Grand potential of free fermions on the triangular lattice at T = 1/2

The infinite triangular lattice has a site at each integer (r₁,r₂). Bonds join sites that differ by (1,0), (0,1) or (1,−1). Spinless fermions hop with the one-particle matrix h, whose elements are −1 on every bond, at zero chemical potential. With Boltzmann's constant 1, bound W = −T ln 2 − Ω, where Ω is the grand potential per site.

Bounds are rounded outwards (lower ones down, upper ones up), and the gaps between them come from the printed numbers.

Over h's eigenvalues ε, Ω = ⟨ε⟩/2 − T⟨ln 2cosh(ε/2T)⟩. So W is the mean of g(x) = (1/2) ln cosh(√x) over the spectrum of x = h². As a sum of T ln(1 + x/ν²) over Matsubara frequencies ν, g has derivatives of alternating sign. The largest absolute row sum of h is 6, so x ≤ 36.

Summing the squares in a row of hᵏ gives the diagonal of h²ᵏ.
h²: 6×1² = 6; h⁴: 6² + 12×2² + 6×1² = 90; h⁶: 6×15² + 12² + 12×6² + 12×3² + 6×1² = 2040; h⁸: 90² + 6×60² + 6×48² + 6×34² + 12×16² + 6×12² + 6×6² + 12×4² + 6×1² = 54810.

For k = 0, 1, …, the moments mₖ = ⟨xᵏ⟩ begin 1, 6, 90, 2040, 54810, 1588356, 47977776, 1488801600. The means of (36 − x)xᵏ begin 30, 126, 1200, 18630, 384804, 9203040.

A Gauss, Radau or Lobatto rule replaces the spectrum by a few weighted nodes with the same moments up to order K, fixing none, one or both ends of x's range as nodes. The others are the roots of a polynomial that is orthogonal under the weight which vanishes at those ends. The rule integrates a Hermite interpolant of g, whose remainder has one sign, so rules with a node at 0 give lower bounds and the others upper bounds.
K = 1: Lobatto gives (5/6) g(0) + (1/6) g(36), so W ≥ 0.442.
   Gauss gives g(6), so W ≤ 0.882.
K = 2: Radau gives (3/5) g(0) + (2/5) g(15), so W ≥ 0.636.
   Radau gives (50/53) g(21/5) + (3/53) g(36) ≈ 0.6475 + 0.1502, so W ≤ 0.798.
K = 3: Lobatto gives (559/1200) g(0) + 0.4997 g(200/21) + (115/3336) g(36) ≈ 0 + 0.598 + 0.091, so W ≥ 0.689.
   Gauss, from the roots of 9x² − 250x + 690, gives 0.8659 g((125 − √9415)/9) + 0.1341 g((125 + √9415)/9) ≈ 0.476 + 0.287, so W ≤ 0.763.
K = 4: Radau, from the roots of 23x² − 807x + 4285, gives 0.3531 g(0) + 0.5661 g(6.522) + 0.08079 g(28.56) ≈ 0 + 0.528 + 0.188, so W ≥ 0.716.
   Radau, from the roots of 559x² − 11325x + 25205, gives 0.7989 g(2.545) + 0.1790 g(17.71) + 0.02212 g(36) ≈ 0.3765 + 0.3146 + 0.0587, so W ≤ 0.750.
K = 5: Lobatto, from the roots of 25205x² − 725814x + 3185775, gives 0.2997 g(0) + 0.5876 g(5.403) + 0.09786 g(23.39) + 0.01488 g(36) ≈ 0 + 0.482 + 0.203 + 0.039, so W ≥ 0.724.
   Gauss, from the roots of 7565x³ − 333384x² + 3296925x − 5209590, gives 0.6933 g(1.946) + 0.24885 g(11.588) + 0.05787 g(30.54) ≈ 0.2640 + 0.3374 + 0.1398, so W ≤ 0.742.
K = 6: Radau, from the roots of 868265x³ − 47122005x² + 689208534x − 2248247085, gives 0.259187 g(0) + 0.587018 g(4.5695) + 0.112239 g(17.716) + 0.0415558 g(31.986) ≈ 0 + 0.4280 + 0.1973 + 0.1031, so W ≥ 0.7284.
   Radau, from the roots of 5727781x³ − 209360535x² + 1623900690x − 2002913499, gives 0.597260 g(1.51822) + 0.31968 g(8.7696) + 0.071927 g(26.264) + 0.01113 g(36) ≈ 0.18535 + 0.36298 + 0.15938 + 0.02953, so W ≤ 0.7373.

Gaps are relative to the last row's midpoint, W ≈ 0.733, and some odd K are skipped.
K | W ≥ | W ≤ | gap/W
6 | 0.7284 | 0.7373 | 1.2%
7 | 0.7302 | 0.7349 | 0.64%
8 | 0.7314 | 0.7340 | 0.35%
10 | 0.73231 | 0.73305 | 0.10%
12 | 0.73255 | 0.73278 | 0.031%
14 | 0.732631 | 0.732700 | 0.0094%
16 | 0.732655 | 0.732678 | 0.0031%
18 | 0.7326626 | 0.7326695 | 0.00094%
20 | 0.7326648 | 0.7326672 | 0.00033%
These rules and 20 exact moments took 0.2 s. The high-temperature series begins 3/2 − 15/4 + 68/3 − 1479/8 ≈ −164.5, with growing terms. At K = 8, knowing only x ≤ 72 gives W ≤ 0.7346, and having no ceiling W ≤ 0.7349, which multiply the gap by 1.2 and 1.3.

The derivatives of ½√x tanh(√x/2T) and of √x alternate too. At K = 20, the first gives the energy −0.980853 ≤ ⟨H − μN⟩ ≤ −0.980828 per site, hence for the entropy s = (⟨H − μN⟩ − Ω)/T, 0.196770 ≤ s ≤ 0.196826. The second gives −1.036 ≤ Ω ≤ −1.025 at T = 0.